Two strictly correlated electrons in an exponential dot with a power-law core

In the continuous plane, two electrons have a density ρ that is the sum of a part ∝ (1 + r²/4)⁻⁴, holding 1, and a part ∝ exp(−0.4r), holding 1. Pairs at distance d repel with w = exp(−d/2)/d. V is the least mean repulsion of any plan, a joint distribution of the two positions with density ρ.

Bounds on the repulsion are rounded outwards (lower ones down, upper ones up). Gaps come from the printed numbers.

The distance is at most r₁ + r₂, with equality on opposite sides of the centre. Its mean is therefore at most ∫rρ ≈ 1·1.178 + 1·5 = 6.178, and as w is falling and convex, V ≥ w(∫rρ) ≥ 0.0073. Convexity also makes it best to match small radii with large ones, since swapping partners brings two distances closer together whenever one pair has both larger radii. With N(r) the mean number within r, the optimal plan has N(r₁) = t and N(r₂) = 2 − t, for t uniform in (0, 1). The two radii meet at r = 1.82.

To bound its energy, cut t into K equal slices. Since w is convex, a pair's mean repulsion in a slice is at least w at its mean distance (Jensen), and at most the chord of w there, drawn across all distances that the positions' ranges allow (w at the least, if they are unbounded). For K = 5, with the chords from unrounded radii:
t | inner radius | outer radius | mean distance | repulsion ≥ | ≤
0 to 0.2 | 0 to 0.524 | 7.49 to ∞ | 0.341 + 10.6 | 0.0003 | 0.0032
0.2 to 0.4 | 0.524 to 0.799 | 5.08 to 7.49 | 0.664 + 6.17 | 0.0048 | 0.0068
0.4 to 0.6 | 0.799 to 1.07 | 3.54 to 5.08 | 0.933 + 4.27 | 0.0142 | 0.0174
0.6 to 0.8 | 1.07 to 1.39 | 2.48 to 3.54 | 1.224 + 2.974 | 0.0291 | 0.0335
0.8 to 1 | 1.39 to 1.82 | 1.82 to 2.48 | 1.588 + 2.120 | 0.0422 | 0.0464

Averaging over the slices, with the last upper bound standing for V in gap/V:
K | V ≥ | V ≤ | gap/V | time
1 | 0.0073 | 0.2224 | 1160% | <0.01 s
2 | 0.0162 | 0.0425 | 142% | <0.01 s
5 | 0.01812 | 0.02146 | 18% | 0.01 s
20 | 0.018514 | 0.018704 | 1.0% | 0.04 s
100 | 0.0185361 | 0.0185436 | 0.040% | 0.2 s
500 | 0.01853698 | 0.01853729 | 0.0017% | 0.8 s

The dual certificate is the Kantorovich potential u, with u′(r) = w′(r + f), where f is the partner's radius, and u(∞) = 0. Then u(r₁) + u(r₂) − w(d) is greatest on the plan, where it equals 0.0947, so V = ∫ρu − 0.0947. Uncertified values:
r | N(r) | f | w(r + f) | u(r) | u(f)
0.11 | 0.010 | 16.6 | 1×10⁻⁵ | 0.0947 | 1×10⁻⁵
0.25 | 0.050 | 11.9 | 0.0002 | 0.0947 | 0.0002
0.45 | 0.152 | 8.39 | 0.0014 | 0.0946 | 0.0014
0.67 | 0.303 | 6.07 | 0.0051 | 0.0942 | 0.0056
0.87 | 0.454 | 4.61 | 0.0118 | 0.0931 | 0.0134
1.1 | 0.620 | 3.42 | 0.0231 | 0.0903 | 0.0275
1.3 | 0.749 | 2.71 | 0.0336 | 0.0861 | 0.0422
1.6 | 0.909 | 2.08 | 0.0432 | 0.0772 | 0.0607
2 | 1.066 | 1.655 | 0.0440 | 0.0634 | 0.0753
3 | 1.308 | 1.208 | 0.0290 | 0.0354 | 0.0883
5.1 | 1.602 | 0.796 | 0.0089 | 0.0100 | 0.0936
8.4 | 1.848 | 0.449 | 0.0014 | 0.0014 | 0.0946